The ground-state spin of Fe₈ as a sulfide-bridged doubly bridged double cubane

Sites 1, 2, 7, 8 are Fe³⁺ (s = 5/2); sites 3, 4, 5, 6 are Fe²⁺ (s = 2). H = Σ J Sᵢ·Sⱼ over 14 bonds (model values, cm⁻¹):
J = 250 on 1–3, 1–4, 2–3, 2–4, 5–7, 5–8, 6–7, 6–8
J = 200 on 1–2, 7–8
J = 150 on 3–4, 5–6
J = 50 on 3–6, 4–5
Without diagonalizing, which total spin from 0 to 18 has the least energy E(S)? M is the total Sᶻ.

Bounds are rounded outwards (lower ones down, upper ones up) unless marked “about”. Differences and the percentage come from the printed bounds.

Lieb–Mattis fails on the loop 1–2–3–1, with its 3 antiferromagnetic bonds. A best collinear state turns 3, 4, 7, 8 down and frustrates 1–2, 3–4, 5–6, 7–8, for an energy −14100 + 2×3700 = −6700 and |M| = 0.

S(A) sums the spins on the sites A, and a ⊗ b → c gives the sizes of two spins and of their sum. In a coupled state Sᵢ acts as gᵢS(A) (projection theorem), with g = 1 at first. Joining A to B adds the energy K times the product S(A)·S(B), where K = Σ J gᵢgⱼ over the bonds between them:
  Align S(1,2) to 5: g = 1/2, inner bonds 200×6.25 = 1250.
  Align S(3,4) to 4: g = 1/2, inner bonds 150×4 = 600.
  Align S(5,6) to 4: g = 1/2, inner bonds 150×4 = 600.
  Align S(7,8) to 5: g = 1/2, inner bonds 200×6.25 = 1250.
  S(5,6) with S(7,8), 4 ⊗ 5 → 1: product (2 − 20 − 30)/2 = −24, K = 4×250×(1/2)×(1/2) = 250, energy −6000; g scales by (20 − 24)/2 = −2 and 3.
  S(1,2) with S(5,6,7,8), 5 ⊗ 1 → 4: product (20 − 30 − 2)/2 = −6, K = 0, energy 0; g scales by (30 − 6)/20 = 6/5 and −1/5.
  S(1,2,5,6,7,8) with S(3,4), 4 ⊗ 4 → 0: product (0 − 20 − 20)/2 = −20, K = 4×250×(1/2)×(3/5) + 2×50×(1/5)×(1/2) = 310, energy −6200.
So min E ≤ 2×1250 + 2×600 − 6000 − 6200 = −8500, with S = 0. A matrix-product state certifies E(0) ≤ −8548.8. Any sector with a lower bound above that is out.

Split H − 450M into solvable pieces, whose minima add up to a lower bound. M′ is a piece's own M:
  −50 S₃·S₄ is least at 2 ⊗ 2 → 4: 50×(−4) = −200; likewise S₅·S₆
  25 S₃·S(1,2,6) is least at 2 ⊗ 7 → 5: 25×(−16) = −400; likewise S₄·S(1,2,5), S₅·S(4,7,8) and S₆·S(3,7,8)
  100 S(1,2,3,4)² − 400M′ is least at spin 1: 100×2 − 400×1 = −200; likewise S(5,6,7,8)²
  25 S(1,2)·S(3,4) − 50M′ is least at 5 ⊗ 4 → 1: 25×(−24) − 50×1 = −650; likewise S(5,6)·S(7,8)
Bonds in several pieces get their full J: 200 + 2×25 = 250 on 1–3; 200 − 50 = 150 on 3–4; 2×25 = 50 on 3–6 (and bonds equivalent by symmetry). The pieces' fields total 400 + 50 = 450 on every site. Subtract the squares' s(s+1) terms, 5900. The sum is −2×200 − 4×400 − 2×200 − 2×650 − 5900 = −9600, so at M = S, E(S) ≥ −9600 + 450S. That reaches −8548.8 at S ≈ 2.34, and excludes S ≥ 3.

A moment bound minimizes ⟨H⟩ requiring only ⟨O†O⟩ ≥ 0 for spin polynomials O of a given degree (at degree 3, scalars and vectors on connected sites), and that S² acts as S(S+1) in the moments used. Optimality adds two facts about a sector's lowest state: ⟨[H, Sᵢ·Sⱼ×Sₖ]⟩ = 0, and ⟨[O, [H, O]]⟩ ≥ 0 for O = Σ c Sᵢ·Sⱼ. Certified bounds on E(S) (costs are for S = 0), with a dash where one wasn't run:
S | multiplets | degree 1 (7 moments, <0.1 s) ≥ | degree 2 (67, <0.1 s) ≥ | + optimality (67, 0.1 s) ≥ | + degree 3 (278, 0.8 s) ≥ | trial ≤
0 | 1650 | −9791.4 | −8575.7 | −8575.2 | −8570.1 | −8548.8
1 | 4735 | −9701.8 | −8508.7 | −8508.5 | −8497.9 | −8487.6
2 | 7221 | −9511.7 | −8374.4 | – | – | –
The spins not listed are already excluded.

Degree 1 removes none; degree 2 removes S = 1 and 2. E(0) is enclosed to 21.3 cm⁻¹ (0.25% of 8548.8). So the ground state has S = 0, as the collinear state suggests. The lowest level of another spin lies between −8497.9 + 8548.8 = 50.9 and −8487.6 + 8570.1 = 82.5 cm⁻¹ higher. In H − hM, no higher spin crosses before h = 50.9 cm⁻¹, about 55 T at g = 2 (0.9337 cm⁻¹ per tesla).

Uncertified, symmetrized ⟨Sᵢ·Sⱼ⟩ at S = 0 in the last relaxation (trial state in brackets), for one bond of each symmetry class: 4.63 (6.25) on 1–2, −5.67 (−5.98) on 1–3, 3.99 (3.99) on 3–4, −2.80 (−2.90) on 3–6.